Critical couplings of the tail 1/r^(5/2) outside a hard core in two dimensions, from Birman–Schwinger traces

In the continuum in two dimensions, H = −∇² − g v(r) (ħ = 1, mass ½), with v(r) = 1/r^(5/2) outside a hard core at r = 1, where the wavefunction vanishes. Bound states with |m| = 1 appear at couplings g₁ < g₂ < …. Bound the first two from the sums Tₙ = Σⱼ gⱼ⁻ⁿ, then repeat for |m| = 2 and for |m| = 3.

Bounds are rounded outwards (lower ones down, upper ones up). Percentages come from the printed numbers.

At zero energy the decaying radial function is f/r, with f″ − f′/r = −g v f and f(∞) = 1. It fits the core when the Jost function D(g) = f(1) vanishes. In f = Σ(−g)ⁿfₙ, with f₀ = 1, the step from v fₙ to fₙ₊₁ turns r^(−p) into r^(2−p)/((p − 2)p). With D = Σ(−g)ⁿdₙ:

v f₀ = 1/r^(5/2)
f₁ = 4/(5√r)
d₁ = 4/5 = 0.8
v f₁ = 4/(5r³)
f₂ = 4/(15r)
d₂ = 4/15 ≈ 0.2666667
v f₂ = 4/(15r^(7/2))
f₃ = 16/(315r^(3/2))
d₃ = 16/315 ≈ 0.05079365
v f₃ = 16/(315r⁴)
f₄ = 2/(315r²)
d₄ = 2/315 ≈ 0.006349206
d₅ = 8/14175, d₆ = 8/212625

Decimals are shown rounded, and later steps use unrounded values. D is the determinant Π(1 − g/gⱼ) of a positive kernel, so T₁ = d₁, T₂ = d₁T₁ − 2d₂, and so on by Newton's identities:

T₂ = 16/25 − 8/15 = 8/75 ≈ 0.1066667
T₃ = 32/375 − 16/75 + 16/105 = 64/2625 ≈ 0.02438095
T₄ = 256/13125 − 32/1125 + 64/1575 − 8/315 = 248/39375 ≈ 0.006298413
T₅ ≈ 0.001697637, T₆ ≈ 0.0004654311

Positivity means Tₙ^(−1/n) < g₁ < Tₙ₋₁/Tₙ. By Bonferroni's inequalities, the first zero of D cut off at order n is a lower bound for odd n and an upper one for even n. A validated node count gives 3.59893 < g₁ < 3.59894, and brackets give each printed bound's relative error, from the middle of that interval.

n | Tₙ^(−1/n) | Tₙ₋₁/Tₙ | zero at order n
1 | 1.25 (65%) | none | 1.25 (65%)
2 | 3.06 (15%) | 7.50 (108%) | none
3 | 3.44 (4.4%) | 4.38 (22%) | 2.17 (40%)
4 | 3.549 (1.4%) | 3.88 (7.8%) | none
5 | 3.581 (0.50%) | 3.72 (3.4%) | 3.04 (16%)
6 | 3.5921 (0.19%) | 3.648 (1.4%) | none

Four traces also define a 2×2 Ritz problem, (T₁ − gT₂)(T₃ − gT₄) = (T₂ − gT₃)², or g² − (63/2)g + 105 = 0. Its roots G₁ ≈ 3.7891 and G₂ ≈ 27.711 give g₁ ≤ 3.79, 1.5 times closer than T₃/T₄, and g₂ ≤ 27.8. Taking G₂⁻⁴ ≈ 1.70×10⁻⁶ out of T₄ raises that trace's bound from 3.54970 to g₁ ≥ 3.54994, which removes 0.49% of its error. Taking G₁⁻³ ≈ 0.018382 out of T₃ gives g₂ ≥ 5.50, which is 28% below the node count's g₂ ≈ 7.6517.

For |m| = 2, the divisor is (p − 2)(p + 2):
v f₀ = 1/r^(5/2)
f₁ = 4/(9√r)
d₁ = 4/9 ≈ 0.4444444
v f₁ = 4/(9r³)
f₂ = 4/(45r)
d₂ = 4/45 ≈ 0.08888889
v f₂ = 4/(45r^(7/2))
f₃ = 16/(1485r^(3/2))
d₃ = 16/1485 ≈ 0.01077441
v f₃ = 16/(1485r⁴)
f₄ = 4/(4455r²)
d₄ = 4/4455 ≈ 0.0008978676
T₂ = 16/81 − 8/45 = 8/405 ≈ 0.01975309
T₃ = 32/3645 − 16/405 + 16/495 = 64/40095 ≈ 0.001596209
T₄ = 256/360855 − 32/18225 + 64/13365 − 16/4455 = 272/1804275 ≈ 0.0001507531
Then g² − (165/2)g + 1485/2 = 0, so 9.02 ≤ g₁ ≤ 10.29 and, from T₃, 11.3 ≤ g₂ ≤ 72.3.

For |m| = 3, the divisor is (p − 2)(p + 4):
v f₀ = 1/r^(5/2)
f₁ = 4/(13√r)
d₁ = 4/13 ≈ 0.3076923
v f₁ = 4/(13r³)
f₂ = 4/(91r)
d₂ = 4/91 ≈ 0.04395604
v f₂ = 4/(91r^(7/2))
f₃ = 16/(4095r^(3/2))
d₃ = 16/4095 ≈ 0.003907204
v f₃ = 16/(4095r⁴)
f₄ = 1/(4095r²)
d₄ = 1/4095 ≈ 0.0002442002
T₂ = 16/169 − 8/91 = 8/1183 ≈ 0.006762468
T₃ = 32/15379 − 16/1183 + 16/1365 = 64/230685 ≈ 0.0002774346
T₄ = 256/2998905 − 32/107653 + 64/53235 − 4/4095 = 284/20992335 ≈ 0.00001352875
Then g² − (315/2)g + 2730 = 0, so 16.48 ≤ g₁ ≤ 19.9 and, from T₄, 19.3 ≤ g₂ ≤ 138.

In these two cases node counts give g₁ ≈ 9.3408 and 17.427, and g₂ ≈ 16.076 and 27.014, so g₂/g₁ goes from 2.13 to 1.72 and 1.55. Bargmann's 1/T₁ now falls short of g₁ by 76% and 81%, and T₂^(−1/2) by 24% and 30%. These intervals don't order the second |m| = 1 level and the first |m| = 3 level, which the node count puts at g ≈ 7.6517 and 17.427.